Ising model on the tetragonal hyperhoneycomb net: how to share the energy among clusters

The infinite tetragonal hyperhoneycomb net has sites (0,1,−1), (0,0,0), (0,0,2), (1,0,3), repeated with periods (2,0,0), (0,2,0) and (1,1,6), with metric R² = 3x² + 3y² + z². Each site has a spin σ = ±1, and H = Σ J σᵢσⱼ − Σ h σᵢ, counting each pair once, with couplings labelled by symmetry class.

class | R² | example | pairs per site
1 | 4 | (0,1,−1) to (0,0,0), Δz = ±1 | 1
1′ | 4 | (0,0,0) to (0,0,2), Δz = ±2 | 1/2
2 | 12 | (0,0,0) to (1,0,3), Δz = ±3 | 2

Bound the ground-state energy per site, E₀, for (J₁, J₁′, J₂, h) = (4, 3, 1, 6), (4, −3, −1, 4) and (10, 8, 5, 31).

With spatial averages M = ⟨σ⟩ and C = ⟨σᵢσⱼ⟩, the energy per site is E = J₁C₁ + (1/2)J₁′C₁′ + 2J₂C₂ − hM. If a cluster's energy ε averages to E over its symmetry images, then E₀ ≥ min ε. Equal shares divide each coefficient by the number of such terms in the cluster. Optimized shares, from a linear program, move weight between terms that are congruent under the lattice's symmetries. Consistent marginals also allow differences of congruent products that are not in H, which average to zero too. Every bound is checked exactly on all states. The clusters need not be nested, and a site's letter also stands for its value.

sites | cluster | terms in M, C₁, C₁′, C₂ | states up to symmetry
6 | a (0,−1,−1), b (0,1,−1), c (0,0,0), d (0,0,2), e (−1,0,3), f (1,0,3) | 6, 4, 1, 4 | 21
8 | a (−1,1,−4), b (1,1,−4), c (0,1,−3), d (0,1,−1), e (0,0,0), f (0,0,2), g (−1,0,3), k (1,0,3) | 8, 5, 2, 6 | 88
10 | a (0,−1,−3), b (0,1,−3), c (0,−1,−1), d (0,1,−1), e (0,0,0), f (0,0,2), g (−1,0,3), k (1,0,3), l (−1,0,5), m (1,0,5) | 10, 4, 5, 8 | 210
12 | a (0,1,−1), b (2,1,−1), c (0,0,0), d (2,0,0), e (0,2,0), f (2,2,0), g (0,0,2), k (2,0,2), l (0,2,2), m (2,2,2), o (1,0,3), p (1,2,3) | 12, 8, 4, 8 | 570

The 6-site cluster can be checked by hand. The table below lists its states up to symmetry, with their sums of the terms in M, C₁, C₁′, C₂, and their energies.
For (4, 3, 1, 6), equal shares for (M, C₁, C₁′, C₂) are (−1, 1, 3/2, 1/2), which gives ε₁ ≥ −13/2. Adding (1/4)(a + b + e + f) − (1/2)(c + d), which averages to 0, gives ε₁′ ≥ −9/2.
For (4, −3, −1, 4), equal shares are (−2/3, 1, −3/2, −1/2), which gives ε₂ ≥ −29/6. Adding (1/24)(a + b + e + f) − (1/12)(c + d), which averages to 0, gives ε₂′ ≥ −9/2.
For (10, 8, 5, 31), equal shares are (−31/6, 5/2, 4, 5/2), which gives ε₃ ≥ −79/3. Adding (19/12)(a + b + e + f) − (19/6)(c + d), which averages to 0, gives ε₃′ ≥ −55/3.

abcdef | sums of its terms | 2ε₁ | 2ε₁′ | 6ε₂ | 4ε₂′ | 6ε₃ | 6ε₃′
++++++ | 6, 4, 1, 4 | 3 | 3 | −21 | −14 | −42 | −42
+++++− | 4, 2, 1, 2 | 1 | 0 | −19 | −13 | −40 | −59
++++−− | 2, 0, 1, 0 | −1 | −3 | −17 | −12 | −38 | −76
+++−++ | 4, 0, −1, 0 | −11 | −9 | −7 | −4 | −148 | −110
+++−+− | 2, 2, −1, −2 | −5 | −4 | 19 | 13 | −86 | −67
+++−−− | 0, 4, −1, −4 | 1 | 1 | 45 | 30 | −24 | −24
++−++− | 2, −2, −1, 2 | −9 | −8 | −17 | −11 | −86 | −67
++−+−− | 0, −4, −1, 4 | −7 | −7 | −27 | −18 | −24 | −24
++−−++ | 2, −4, 1, −4 | −13 | −9 | −29 | −18 | −158 | −82
++−−+− | 0, −2, 1, −2 | −3 | 0 | −15 | −9 | −36 | 21
++−−−− | −2, 0, 1, 0 | 7 | 9 | −1 | 0 | 86 | 124
+−+++− | 2, 0, 1, 0 | −1 | −3 | −17 | −12 | −38 | −76
+−++−− | 0, −2, 1, −2 | −3 | −6 | −15 | −11 | −36 | −93
+−+−+− | 0, 0, −1, 0 | −3 | −3 | 9 | 6 | −24 | −24
+−+−−− | −2, 2, −1, −2 | 3 | 2 | 35 | 23 | 38 | 19
+−−+−− | −2, −2, −1, 2 | −1 | −2 | −1 | −1 | 38 | 19
+−−−+− | −2, 0, 1, 0 | 7 | 9 | −1 | 0 | 86 | 124
+−−−−− | −4, 2, 1, 2 | 17 | 18 | 13 | 9 | 208 | 227
−−++−− | −2, −4, 1, −4 | −5 | −9 | −13 | −10 | −34 | −110
−−+−−− | −4, 0, −1, 0 | 5 | 3 | 25 | 16 | 100 | 62
−−−−−− | −6, 4, 1, 4 | 27 | 27 | 27 | 18 | 330 | 330

For (4, 3, 1, 6), take σ = −1 only where z ≡ 1 mod 2 (4-site cell). Its moments (M, C₁, C₁′, C₂) are (0, −1, 1, −1), so E₀ ≤ −9/2. The table gives a lowest state of each cluster under equal shares, and its lower bounds. Gaps, in brackets, are relative to the ordering energy (a uniformly random configuration’s energy minus this one’s), 9/2. Consistent marginals gain nothing over optimized shares on these clusters.

sites | lowest state | equal | optimized
6 | ++−−++ | −13/2 (44%) | −9/2
8 | ++−++−++ | −187/30 (39%) | −9/2
10 | ++++−−++++ | −81/10 (80%) | −9/2
12 | −−++++++++−− | −13/2 (44%) | −9/2

So E₀ = −9/2. On 6 sites equal shares pick ++−−++, which, averaged over the cluster's symmetries, gives ⟨c⟩ = −1 but ⟨a⟩ = 1, although these are congruent.

For (4, −3, −1, 4), take σ = −1 only where z ≡ 0 mod 3 (4-site cell). Its moments are (0, −1, −1, 1), so E₀ ≤ −9/2. Gaps, in brackets, are relative to the ordering energy, 9/2. Consistent marginals gain nothing over optimized shares on these clusters.

sites | lowest state | equal | optimized
6 | ++−−++ | −29/6 (7.4%) | −9/2
8 | ++−+−−++ | −5 (11%) | −9/2
10 | ++++−+−−++ | −63/10 (40%) | −9/2
12 | −−++++++++−− | −29/6 (7.4%) | −9/2

So E₀ = −9/2.

For (10, 8, 5, 31), take σ = −1 only where z ≡ 0, 5 mod 9 (12-site cell). Its moments are (1/3, −1/3, −1/3, −1/3), so E₀ ≤ −55/3. Gaps, in brackets, are relative to the ordering energy, 55/3. Consistent marginals gain nothing over optimized shares on these clusters.

sites | lowest state | equal | optimized
6 | ++−−++ | −79/3 (44%) | −55/3
8 | ++−++−++ | −133/6 (21%) | −55/3
10 | ++++−−++++ | −173/5 (89%) | −55/3
12 | −−++++++++−− | −79/3 (44%) | −55/3

So E₀ = −55/3.

The linear programs for the two largest clusters took 0.07 s on 10 sites and 0.1 s on 12 sites.